Model of an ion on its third red and first blue sidebands with a Kerr term: bounds on ⟨σz⟩

A doublet (σz = ±1, σ₊ = σ₋† = |↑⟩⟨↓|) couples to an untruncated oscillator a. In units of a's quantum,
H = a†a + 0.25σz + 0.2a†²a² + 0.05(a³σ₊ + a†³σ₋) + 0.2(a†σ₊ + aσ₋).
Enclose ⟨σz⟩ in the lowest of the states that H connects to |0,↓⟩ (no quanta).

Bounds are rounded outwards (lower ones down, upper ones up), and pivots are rounded down. Widths come from the printed numbers.

a³σ₊ annihilates |0,↓⟩, and a†σ₊ and a†³σ₋ alternately generate |0,↓⟩, |1,↑⟩, |4,↓⟩, |5,↑⟩, |8,↓⟩, …. In this chain d(n) = ⟨n|H|n⟩ and β(n) = ⟨n−1|H|n⟩², counting sites from 0.
|4j,↓⟩: d(2j) = 4j − 0.25 + 0.2(4j)(4j−1) = 3.2j² + 3.2j − 0.25, β(2j) = 0.0025(4j)(4j−1)(4j−2).
|4j+1,↑⟩: d(2j+1) = (4j+1) + 0.25 + 0.2(4j+1)(4j) = 3.2j² + 4.8j + 1.25, β(2j+1) = 0.04(4j+1).
Thus d = −0.25, 1.25, 6.15, 9.25, 18.95, 23.65, 38.15, 44.45, … and β = 0, 0.04, 0.06, 0.2, 0.84, 0.36, 3.3, 0.52, ….

The lowest state is a trial state for H + εσz, whose lowest level therefore obeys E(ε) ≤ E(0) + ε⟨σz⟩. So E(0) is needed from above, and E(±ε) from below. The state ψ = (200, −26, 1) has Σψ² = 40677 and Σdψ² = −10000 + 845 + 6.15 = −9148.85, and the links subtract 2(5200√0.04 + 26√0.06) ≥ 2092.7, so ⟨H⟩ ≤ (−9148.85 − 2092.7)/40677 ≤ −0.2763. Its own value of σz, (−40000 + 676 − 1)/40677 ≈ −0.967, is no bound.

For ε = 0.05, d(2j) = 3.2j² + 3.2j − 0.3 and d(2j+1) = 3.2j² + 4.8j + 1.3. For any weight q > 0, a link can lower the energy by at most qψ(n)² + (β/q)ψ(n−1)², by a completed square. So H ≥ diag R, with R(n) = d(n) − q(n) − β(n+1)/q(n+1) and q(0) = 0. The weights q(2j) = 0.2(4j)(4j−1) and q(2j+1) = 1.25(4j+1) give
R(2j) = 3.2j² + 3.2j − 0.3 − 0.2(4j)(4j−1) − 0.032 = 4j − 0.332,
R(2j+1) = 3.2j² + 4.8j + 1.3 − 1.25(4j+1) − 0.0125(4j+2) = 3.2j² − 0.25j + 0.025.
Beyond site 3, R(n) ≥ R(4) = 7.668 ≥ x = −0.3249, so there the pivots of H − x, eliminated inwards by p(n) = d(n) − x − β(n+1)/p(n+1), are at least q(n). From q(4) = 11.2, rounding down:
p(3): 9.6249 − 0.84/11.2 → 9.5499
p(2): 6.4249 − 0.2/9.5499 → 6.4039
p(1): 1.6249 − 0.06/6.4039 → 1.6155
p(0): 0.0249 − 0.04/1.6155 → 0.0001
All are positive, so E(0.05) ≥ −0.3249.

For ε = −0.05, d(2j) = 3.2j² + 3.2j − 0.2 and d(2j+1) = 3.2j² + 4.8j + 1.2. The same q gives R(2j) = 4j − 0.232 and R(2j+1) = 3.2j² − 0.25j − 0.075. Beyond site 3, R(n) ≥ R(4) = 7.768 ≥ x = −0.2283, and from q(4) = 11.2:
p(3): 9.4283 − 0.84/11.2 → 9.3533
p(2): 6.4283 − 0.2/9.3533 → 6.4069
p(1): 1.4283 − 0.06/6.4069 → 1.4189
p(0): 0.0283 − 0.04/1.4189 → 0.0001
So E(−0.05) ≥ −0.2283.

Hence ⟨σz⟩ ≥ (−0.3249 + 0.2763)/0.05 = −0.972 and ⟨σz⟩ ≤ (−0.2763 + 0.2283)/0.05 = −0.96. With more digits in the energies:
last site kept | ε | lower | upper | width/range of σz
1 | ±0.1 | −0.974 | −0.955 | 0.0095
1 | ±0.01 | −1.009 | −0.921 | 0.044
1 | ±0.001 | −1.40 | −0.53 | 0.44
3 | ±0.1 | −0.9697 | −0.9608 | 0.0045
3 | ±0.01 | −0.96627 | −0.96539 | 4.4e-4
3 | ±0.001 | −0.965880 | −0.965783 | 4.9e-5
5 | ±0.1 | −0.9697 | −0.9608 | 0.0045
5 | ±0.01 | −0.96627 | −0.96539 | 4.4e-4
5 | ±0.001 | −0.965876 | −0.965787 | 4.5e-5

The curvature −E″(0) ≈ 0.087 adds about 0.087|ε| to the width at small ε, while errors in the energies are divided by |ε|. From the row with last site 5 and ε = ±0.001, −0.965876 ≤ ⟨σz⟩ ≤ −0.965787.